Certified correlations of the spin-1 Heisenberg twisted AB₂ chain

Each cell n ∈ ℤ has spins aₙ, bₙ and cₙ of length 1 (ħ = 1), and

H = Σₙ [aₙ·bₙ + cₙ·aₙ₊₁ + 0.5 (aₙ·cₙ + bₙ·aₙ₊₁)].

Bound the mean of O = aₙ·cₙ, averaged over n, in every ground state, and then other correlations.

Bounds are rounded outwards (lower ones down, upper ones up). Widths come from the printed bounds.

The spectrum of O runs from −2 to 1. A matrix-product state of bond dimension χ = 48 has energy at most U = −3.7587 per cell. A ground state of H is a trial state for H + tΣₙO, so if that operator's energy is at least L(t), then t⟨O⟩ ≥ L(t) − U.

For t = 0.5, that operator is the sum of the translates of

K = a₂·b₂ + c₁·a₂ + a₂·c₂ + 0.5 b₁·a₂.

The lowest sectors of K begin at −3.5 for total spin 1, −3.914 for 2 and −(2 + √47)/2 ≈ −4.428 for 3. So ⟨O⟩ ≥ (−4.428 + 3.7587)/0.5 ≥ −1.339.

For t = −0.5, take

K = a₂·b₂ + c₁·a₂ + 0.5 b₁·a₂.

The cluster also holds c₂, which this operator leaves free but the sectors count. The lowest sectors of K begin at −(2 + √23)/2 ≈ −3.398 for total spin 1, −(2 + √23)/2 ≈ −3.398 for 2 and −(2 + √23)/2 ≈ −3.398 for 3. So ⟨O⟩ ≤ (−3.398 + 3.7587)/(−0.5) ≤ −0.721.

Averaged over translations, any state's density matrix on the consecutive sites b₁, c₁, a₂, b₂, c₂, a₃, b₃ (written b₁…b₃) has equal marginals on its first and last four spins. Minimizing the energy over all such matrices, at round values of t picked with hindsight from the optimization below, gives:

t | L(t) | ⟨O⟩
−1 | −3.198 | ≤ −0.560
−0.5 | −3.346 | ≤ −0.825
−0.2 | −3.5944 | ≤ −0.821
0.2 | −4.0129 | ≥ −1.271
0.5 | −4.379 | ≥ −1.241
1 | −5.055 | ≥ −1.297

With t optimized for each side, and shown rounded, the interval closes as follows. Each row rests on separate certificates, which are not printed. Widths are fractions of the operator's spectral range.

best cluster tried of each length, by L(0) | L(0) | best t (lower, upper) | ⟨O⟩ | width | time
a₁…a₂ | −4.646 | 4.3, −1.181 | −1.830 to 0.222 | 68% | 0.3 s
b₁…c₂ | −3.832 | 0.53, −0.454 | −1.322 to −0.771 | 18% | 0.08 s
a₁…c₂ | −3.823 | 0.60, −0.4208 | −1.315 to −0.790 | 18% | 0.3 s
b₁…b₃ | −3.793 | 0.388, −0.333 | −1.235 to −0.847 | 13% | 0.9 s

Without any U, b₁…b₃ allows −2 to 1; with U = −2.99999 (χ = 1), −1.743 to 0.186; with U = −3.623 (χ = 2), −1.431 to −0.572; with U = −3.7525 (χ = 4), −1.250 to −0.829.

The same method bounds other means. The last two columns, from the density matrix that gives L(0) and from the trial state, are uncertified.

operator | spectral range | proved on b₁…b₃ | width | at L(0) | trial state
aₙ·bₙ | 3 | −1.510 to −1.204 | 10% | −1.367 | −1.372
aₙ·cₙ | 3 | −1.235 to −0.847 | 13% | −1.050 | −1.015
(aₙ·bₙ)² | 3 | 2.175 to 2.731 | 19% | 2.452 | 2.458
bₙ·cₙ | 3 | 0.875 to 0.996 | 4.0% | 0.960 | 0.954
(bₙ·cₙ)² | 3 | 1 to 1.046 | 1.5% | 1.001 | 1.001
cₙ·bₙ₊₁ | 3 | 0.912 to 1 | 2.9% | 0.985 | 0.969
aₙ·aₙ₊₁ | 3 | 0.652 to 0.960 | 10% | 0.869 | 0.772
bₙ·bₙ₊₁ | 3 | 0.785 to 0.980 | 6.5% | 0.914 | 0.881
aₙ·bₙ₊₁ | 3 | −1.016 to −0.588 | 14% | −0.814 | −0.755

These averages over n have consequences. The spins aₙ and bₙ are entangled for at least some n, as −1.204 < −1, the limit for separable states.